Necessary and sufficient conditions for the tail 1/r³ with interior r² to bind

In the continuum in three dimensions, H = −∇² − g v(r) (ħ = 1, mass ½), with v(r) = r² for r < 1 and v(r) = 1/r³ beyond. For angular momenta ℓ = 0, 1, 2, 3, 5, 6 and 15, bound the coupling at which the first bound state appears.

Bounds and their coefficients are rounded outwards (lower bounds down, sufficient couplings up). The table of lower bounds and the errors come from the printed numbers.

With t = ln r and λ = ℓ + ½, a sector binds exactly when some w(t), which stands for √r times the radial function, has ∫(w′² + λ²w²) dt < g∫q w² dt, where q = r²v. Hölder's inequality and the sharp Sobolev inequality on the line then require g^p I(p) ≥ C(2λ)^(2p−1), with I(p) = ∫q^p dt and C = p^p Γ(p)²/((p − 1)^(p−1) Γ(2p)) (Glaser–Martin–Grosse–Thirring). p = 1 is Bargmann's condition.

I(1) = ∫₀¹ r³ dr + ∫₁^∞ dr/r² = 1/4 + 1 = 5/4 = 1.25, so g ≥ 8λ/5
I(5/4) ≈ 1.00000, so g ≥ 2.5784λ^(6/5)
I(3/2) ≈ 0.833333, so g ≥ 2.8838λ^(4/3)
I(2) = ∫₀¹ r⁷ dr + ∫₁^∞ dr/r³ = 1/8 + 1/2 = 5/8 = 0.625, so g ≥ 2.9211λ^(3/2)
I(3) = ∫₀¹ r¹¹ dr + ∫₁^∞ dr/r⁴ = 1/12 + 1/3 = 5/12 ≈ 0.416667, so g ≥ 2.5853λ^(5/3)
I(4) = ∫₀¹ r¹⁵ dr + ∫₁^∞ dr/r⁵ = 1/16 + 1/4 = 5/16 = 0.3125, so g ≥ 2.2949λ^(7/4)
I(6) = ∫₀¹ r²³ dr + ∫₁^∞ dr/r⁷ = 1/24 + 1/6 = 5/24 ≈ 0.208333, so g ≥ 1.9377λ^(11/6)
p → ∞ is Hardy's bound. q peaks at r = 1, and q ≤ 1 gives g ≥ λ².

The resulting lower bounds on g are:
ℓ | p = 1 | 5/4 | 3/2 | 2 | 3 | 4 | 6 | ∞
0 | 0.800 | 1.122 | 1.144 | 1.03 | 0.814 | 0.682 | 0.543 | 0.250
1 | 2.40 | 4.19 | 4.95 | 5.36 | 5.08 | 4.66 | 4.07 | 2.25
2 | 4.00 | 7.74 | 9.78 | 11.54 | 11.90 | 11.40 | 10.3 | 6.25
3 | 5.60 | 11.5 | 15.3 | 19.1 | 20.85 | 20.55 | 19.2 | 12.2
5 | 8.80 | 19.9 | 27.9 | 37.6 | 44.3 | 45.3 | 44.1 | 30.2
6 | 10.4 | 24.3 | 34.9 | 48.4 | 58.5 | 60.7 | 59.9 | 42.2
15 | 24.8 | 69.1 | 111 | 178 | 249 | 277 | 294.8 | 240

Any trial w gives a sufficient coupling, the left side's integral over the right's. Calogero's has a kink at r = R, and the Sobolev optimizers are smooth.
ℓ = 0: √min(r/R, R/r) with R = 1.4 gives 1/0.74034, or 1.36. √sech(ln(r/1.6)) gives (3π/8)/0.989940, or 1.1901.
ℓ = 1: min(r/R, R/r)^(3/2) with R = 1.2 gives 3/0.41832, or 7.18. sech(3 ln(r/1.3)/2) gives 4/0.715515, or 5.591.
ℓ = 2: min(r/R, R/r)^(5/2) with R = 1.1 gives 5/0.29255, or 17.1. sech²(5 ln(r/1.3)/4) gives 8/0.641248, or 12.48.
ℓ = 3: min(r/R, R/r)^(7/2) with R = 1.1 gives 7/0.22628, or 31.0. sech²(7 ln(r/1.2)/4) gives (56/5)/0.518649, or 21.60.
ℓ = 5: min(r/R, R/r)^(11/2) with R = 1.1 gives 11/0.15498, or 71.0. sech³(11 ln(r/1.2)/6) gives (704/35)/0.430837, or 46.69.
ℓ = 6: min(r/R, R/r)^(13/2) with R = 1.1 gives 13/0.13359, or 97.4. sech³(13 ln(r/1.2)/6) gives (832/35)/0.378752, or 62.77.
ℓ = 15: min(r/R, R/r)^(31/2) with R = 1 gives 31/0.059821, or 519. sech⁵(31 ln(r/1.1)/10) gives (15872/231)/0.227207, or 302.5.

A validated node count gives the true thresholds, and relative errors are measured from the middle of its interval. The table has them for the better upper bound and for the best finite p above. Its last columns share out the latter's loss, unless that is negligible, between the two inequalities, in the true state (uncertified).
ℓ | between | upper bound's error | p | its error | Hölder's share | Sobolev's
0 | 1.18139 and 1.18140 | 0.74% | 3/2 | 3.2% | 83% | 17%
1 | 5.5425 and 5.5426 | 0.87% | 2 | 3.3% | 81% | 19%
2 | 12.329 and 12.330 | 1.2% | 3 | 3.5% | 78% | 22%
3 | 21.431 and 21.432 | 0.79% | 3 | 2.7% | 80% | 20%
5 | 46.366 and 46.367 | 0.70% | 4 | 2.3% | 79% | 21%
6 | 62.137 and 62.138 | 1.0% | 4 | 2.3% | 79% | 21%
15 | 300.60 and 300.61 | 0.63% | 6 | 1.9% | 77% | 23%